A polyomino of 13 squares in the magnetic field B = 1.5

· ■ · · ·
· ■ ■ ■ ■
· ■ ■ ■ ■
■ ■ ■ ■ ·

These unit squares have the origin at the picture's lower left corner. Bound the lowest eigenvalue λ₁ of the continuum (−i∇ − A)², with curl A = B and hard walls.

Bounds, including that on |A|, are rounded outwards (lower ones down, upper ones up). Percentages come from the printed bounds.

The flux is 1.5×13/2π = 3.10 quanta. Take A = B(−0.6y + 1.1, 0.4x − 0.8).

hull corner | A/B | squared
(5, 1) | (0.5, 1.2) | 1.69
(5, 3) | (−0.7, 1.2) | 1.93
(2, 4) | (−1.3, 0) | 1.69
(1, 4) | (−1.3, −0.4) | 1.85
(0, 1) | (0.5, −0.8) | 0.89
(0, 0) | (1.1, −0.8) | 1.85
(4, 0) | (1.1, 0.8) | 1.85

So |A| ≤ 1.39B, and by the triangle inequality no √λₙ moves faster than 1.39 per unit of B. If the bound so carried for level n exceeds Ritz value n − 1, Lehmann–Goerisch restores tight lower bounds below n. Each step thus spends at least one level. At B = 0, where Lehmann–Goerisch starts the chain from Liu's bound on a higher level, 1.9188 ≤ λ₁ ≤ 1.9190. Each row carries one bound to the next field, checks it against the Ritz value below it, and encloses λ₁ there.

at the old B | new B | carried bound | Ritz | λ₁
λ₂₂ ≥ 27.76 | 0.04 | (√27.76 − 0.0556)² ≥ 27.17 | λ₂₁ ≤ 26.98 | 1.919 to 1.920
λ₂₁ ≥ 26.72 | 0.15 | (√26.72 − 0.1529)² ≥ 25.16 | λ₂₀ ≤ 25.02 | 1.922 to 1.923
λ₁₉ ≥ 24.43 | 0.16 | (√24.43 − 0.0139)² ≥ 24.29 | λ₁₈ ≤ 24.00 | 1.923 to 1.924
λ₁₈ ≥ 23.84 | 0.34 | (√23.84 − 0.2502)² ≥ 21.45 | λ₁₇ ≤ 21.24 | 1.937 to 1.938
λ₁₇ ≥ 21.15 | 0.36 | (√21.15 − 0.0278)² ≥ 20.89 | λ₁₆ ≤ 20.74 | 1.940 to 1.941
λ₁₆ ≥ 20.64 | 0.47 | (√20.64 − 0.1529)² ≥ 19.27 | λ₁₅ ≤ 19.11 | 1.954 to 1.956
λ₁₅ ≥ 19.04 | 0.49 | (√19.04 − 0.0278)² ≥ 18.79 | λ₁₄ ≤ 18.71 | 1.958 to 1.959
λ₁₄ ≥ 18.56 | 0.56 | (√18.56 − 0.0973)² ≥ 17.73 | λ₁₃ ≤ 17.55 | 1.970 to 1.971
λ₁₃ ≥ 17.51 | 0.64 | (√17.51 − 0.1112)² ≥ 16.59 | λ₁₂ ≤ 16.42 | 1.985 to 1.986
λ₁₂ ≥ 16.39 | 0.76 | (√16.39 − 0.1668)² ≥ 15.06 | λ₁₁ ≤ 14.99 | 2.012 to 2.013
λ₁₁ ≥ 14.95 | 0.87 | (√14.95 − 0.1529)² ≥ 13.79 | λ₁₀ ≤ 13.66 | 2.041 to 2.042
λ₁₀ ≥ 13.60 | 0.96 | (√13.60 − 0.1251)² ≥ 12.69 | λ₉ ≤ 12.55 | 2.068 to 2.069
λ₉ ≥ 12.50 | 1.01 | (√12.50 − 0.0695)² ≥ 12.01 | λ₈ ≤ 11.90 | 2.083 to 2.085
λ₈ ≥ 11.86 | 1.1 | (√11.86 − 0.1251)² ≥ 11.01 | λ₇ ≤ 10.90 | 2.114 to 2.115
λ₇ ≥ 10.83 | 1.21 | (√10.83 − 0.1529)² ≥ 9.847 | λ₆ ≤ 9.747 | 2.154 to 2.155
λ₆ ≥ 9.655 | 1.41 | (√9.655 − 0.278)² ≥ 8.004 | λ₅ ≤ 7.921 | 2.236 to 2.237
λ₅ ≥ 7.900 | 1.5 | (√7.900 − 0.1251)² ≥ 7.212 | λ₄ ≤ 6.867 | 2.27739 to 2.27752

After 17 steps with 1476 quintic functions (4.4 s), 2.27739 ≤ λ₁ ≤ 2.27752, a width of 0.036% of the magnetic shift, which is about 2.27752 − 1.9188 = 0.35872. Also 3.704 ≤ λ₂ ≤ 3.706 and 5.467 ≤ λ₃ ≤ 5.469. The Landau bound λ₁ ≥ B reaches 66% of λ₁, and the diamagnetic bound, which is the field-free 1.9188, reaches 84%. Uncertified, the field-free state has the position covariance C ≈ [0.441, 0.047; 0.047, 0.297], so its shift B² det C/tr C ≈ 0.393 in the best linear gauge is 1.10 times the true one.